A two-dimensional donor in a disc with a magnetic field and a Robin wall: Temple and Lehmann bounds

In effective atomic units, H = ½(−i∇ + A)² − 1/r acts in the 2D continuum region r < 4, with ∂ψ/∂r = −½ψ at r = 4. The vector potential A_φ = 0.25r describes a uniform field B = 0.5. States go as e^(imφ). Enclose E, the second level with m = −1. Levels are counted within that sector.

Bounds, including intermediate ones, are rounded outwards (lower ones down, upper ones up). Gaps and percentages come from the printed numbers.

If E < ρ ≤ E₃, the third level, then (H − E)(H − ρ) ≥ 0. That gives Temple's E ≥ ⟨H⟩ − variance/(ρ − ⟨H⟩) whenever ⟨H⟩ < ρ. Here ½(m/r + A_φ)² = 0.5/r² − 0.25 + 0.03125r². A polynomial with two nodes whose local energy Hψ/ψ is proved to exceed 1.62 shows that E₃ does too. Rounding down, take ρ = 1.6.

Put r = 4x and write the radial function as r f(x). On 0 < x < 1,
  Hf = [−x f″ − 3f′ − (8 + 8x − 16x³)f]/(32x).
The measure is x³ dx, and f needs f′(1) = −3f(1). The first three basis functions are
  f₁ = 4 − 3x,  Hf₁ = −(23/32)/x − 1/4 + (3/4)x + 2x² − (3/2)x³
  f₂ = 5x − 4x²,  Hf₂ = −(15/32)/x − 1/4 − (1/4)x + x² + (5/2)x³ − 2x⁴
  f₃ = 6x² − 5x³,  Hf₃ = −3/2 + (27/32)x − (1/4)x² + (5/4)x³ + 3x⁴ − (5/2)x⁵
i, j | ⟨fᵢ, fⱼ⟩ | ⟨fᵢ, Hfⱼ⟩ | ⟨Hfᵢ, Hfⱼ⟩
1, 1 | 7/10 | −101/896 | 15793/215040
1, 2 | 23/42 | −101/1920 | 456553/7096320
2, 2 | 19/42 | −209/40320 | 30127/473088
1, 3 | 25/56 | −443/20160 | 845051/14192640
2, 3 | 193/504 | 4183/221760 | 2454667/36900864
3, 3 | 1/3 | 36737/887040 | 1445999/18450432

The 2×2 secular equation 47360ε² − 8444ε − 6161 = 0 has roots −0.28238 and 0.46068 (rounded up), so E ≤ 0.46068. Lehmann's vector, which maximizes the Temple bound, is near
  f = 7f₁ − 10f₂ = 28 − 71x + 40x²,
  Hf = −(11/32)/x + 3/4 + (31/4)x + 4x² − (71/2)x³ + 20x⁴,
with ⟨H⟩ = 53335/115776 ≈ 0.4607 and variance 0.1220. Subtracting 0.1220/1.139 ≈ 0.1071 gives E ≥ 0.353.
The 3×3 secular equation ε³ − 1.830821ε² + 0.04254562ε + 0.1959095 ≈ 0 has roots −0.29381, 0.38281 and 1.7419 (rounded up), so E ≤ 0.38281. Lehmann's vector is near
  f = 4f₁ − 8f₂ + 3f₃ = 16 − 52x + 50x² − 15x³,
  Hf = (7/8)/x − 7/2 + (241/32)x − (3/4)x² − (89/4)x³ + 25x⁴ − (15/2)x⁵,
with ⟨H⟩ = 151945/388608 ≈ 0.39100 and variance 0.01720. Subtracting 0.01720/1.209 ≈ 0.01423 gives E ≥ 0.3767.

More polynomials close the gap, which is given relative to Δ = E₃ − E ≈ 1.24:
functions | Ritz upper | Temple with Ritz's vector | Lehmann lower | gap/Δ | seconds
2 | 0.47 | 0.35 | 0.35 | 0.097 | 0.002
3 | 0.3829 | 0.3751 | 0.3770 | 0.0048 | 0.003
4 | 0.3825 | 0.3764 | 0.3810 | 0.0012 | 0.005
5 | 0.381576 | 0.381510 | 0.381546 | 2.4e-5 | 0.006
7 | 0.38157018 | 0.38156923 | 0.38156954 | 5.2e-7 | 0.009
9 | 0.3815701340 | 0.3815701304 | 0.3815701317 | 1.9e-9 | 0.01

At ρ = 1.6, raising the lower bound from 0.3770 to 0.3815701317 closes 77% of the 3-function gap.

Local-energy bounds on the lowest level at five values of m:
m | lower | upper
1 | 0.2060 | 0.2061
0 | −1.9885 | −1.9884
−1 | −0.2940 | −0.2939
−2 | −0.1329 | −0.1328
−3 | −0.0140 | −0.0139
So E lies above the lowest levels of m = 1, 0, −1, −2 and −3.